The magnetization curve of a spin-(½, ½, 2) Heisenberg strip with three sites, one triangle and one hexagon per cell

Each cell n ∈ ℤ has spins aₙ, bₙ and cₙ of lengths ½, ½ and 2 (ħ = 1), and

H = H₀ − h Sᶻ_total, with H₀ = Σₙ [aₙ·bₙ + aₙ·cₙ + aₙ·bₙ₊₁ + bₙ·cₙ + cₙ·aₙ₊₂].

Bound M, the ground state's Sᶻ per cell, for h ≥ 0.

Bounds on energies, M and h are rounded outwards (lower ones down, upper ones up). Widths come from the printed bounds.

Let e(h) be the ground-state energy per cell. At h = 5, the translates of

K = 0.9 a₂·b₂ + 0.1 a₃·b₃ + a₂·c₂ + a₂·b₃ + b₂·c₂ + c₁·a₃ − 2.5 aᶻ₂ − 2.5 aᶻ₃ − 2 bᶻ₂ − 3 bᶻ₃ − 2.7 cᶻ₁ − 2.3 cᶻ₂

add up to H. The lowest sectors of K begin at −12.452 for total Sᶻ = 3 (32 states), −12.469 for 4 (17), −12.466 for 5 (6) and −11.5 for 6 (1). So e(5) ≥ −12.469.

Below, L ≤ e comes in the same way from clusters of up to eight spins, with the best added operator that cancels between translates. These are separate certificates, which are not printed, and L(5) = −12.083 improves on the bound from K. A matrix-product state with ⟨H₀⟩ ≤ ε and magnetization m (both rounded safely) gives e ≤ U = ε − hm, rounded up. Reversing all spins shows that M ≥ 0 for h > 0. A ground state at h is a trial state at h′, so (h′ − h)M ≤ U(h) − L(h′), and the best h′ on each side gives the last column. A cluster certificate proves M = 3 for h > 6.001.

h | ε | m | U | L | proved M
0 | −3.8439 | 0 | −3.8439 | −4.344 | within ±1.09
0.5 | −3.655 | 0.9496 | −4.1298 | −4.524 | 0 to 1.36
1 | −3.628 | 1 | −4.628 | −4.928 | 0.28 to 1.71
1.5 | −3.2638 | 1.2799 | −5.1836 | −5.488 | 0.65 to 1.97
2 | −2.0254 | 2 | −6.0254 | −6.336 | 1.09 to 2.02
2.5 | −2.0254 | 2 | −7.0254 | −7.264 | 1.53 to 2.03
3 | −2.0254 | 2 | −8.0254 | −8.207 | 1.69 to 2.03
3.5 | −2.0254 | 2 | −9.0254 | −9.161 | 1.79 to 2.04
4 | −2.0254 | 2 | −10.0254 | −10.123 | 1.84 to 2.06
4.5 | −2.0254 | 2 | −11.0254 | −11.093 | 1.88 to 2.12
5 | −1.6026 | 2.085 | −12.0276 | −12.083 | 1.91 to 2.47
5.5 | 0.3652 | 2.4612 | −13.1714 | −13.262 | 2.17 to 2.66
6 | 3.50001 | 3 | −14.49999 | −14.50001 | 2.47 to 3
6.5 | 3.5 | 3 | −16 | −16 | 3

The trial states stay at m ≈ 2 (2/3 of saturation) from h = 2 to 4.5, but with U − L up to 0.3106 there, M is held only loosely. The trial state at h = 2 has, averaged over n, ⟨aᶻₙ⟩ = −0.391, ⟨bᶻₙ⟩ = 0.471, ⟨cᶻₙ⟩ = 1.920, ⟨aₙ·bₙ⟩ = −0.263, ⟨aₙ·cₙ⟩ = −1.138, ⟨aₙ·bₙ₊₁⟩ = −0.339, ⟨bₙ·cₙ⟩ = 0.907 and ⟨cₙ·aₙ₊₂⟩ = −1.193.

At h = 3.5, the rows 2 and 5 give (−6.336 + 9.0254)/1.5 ≤ M ≤ (−9.0254 + 12.083)/1.5. That interval depends on the cluster (a run of sites in the order a₁, b₁, c₁, a₂, …) as follows. The row c₁…b₃ beats the −12.469 of K on the same cluster, because K has only simple weights and no other added operator.

best of up to three clusters of each length, by the sum of both L | L(2) | L(5) | M(3.5) | width, as a part of saturation | time
c₁…b₃ | −6.575 | −12.463 | 1.63 to 2.30 | 22% | 0.8 s
a₁…a₃ | −6.34 | −12.086 | 1.79 to 2.05 | 8.7% | 3 s
first table (up to 8 spins) | −6.336 | −12.083 | 1.79 to 2.04 | 8.3% | 15 s

The rounded table can't prove an exactly flat plateau, but it limits how wide one can be. A state of magnetization M has ⟨H₀⟩ ≥ L + hM for every row of the first table. To be a ground state it must lie at or below every trial energy, which is possible only between the fields listed here for chosen values of M.

M | ⟨H₀⟩ ≥ | lowest h | highest h
0 | −4.344 | 0 | (−3.628 + 4.344)/1 ≤ 0.72
1 | −3.928 | 0 | (−2.0254 + 3.928)/(2 − 1) ≤ 1.91
2 | −2.083 | (−2.083 + 3.2638)/(2 − 1.2799) ≥ 1.63 | (0.3652 + 2.083)/(2.4612 − 2) ≤ 5.31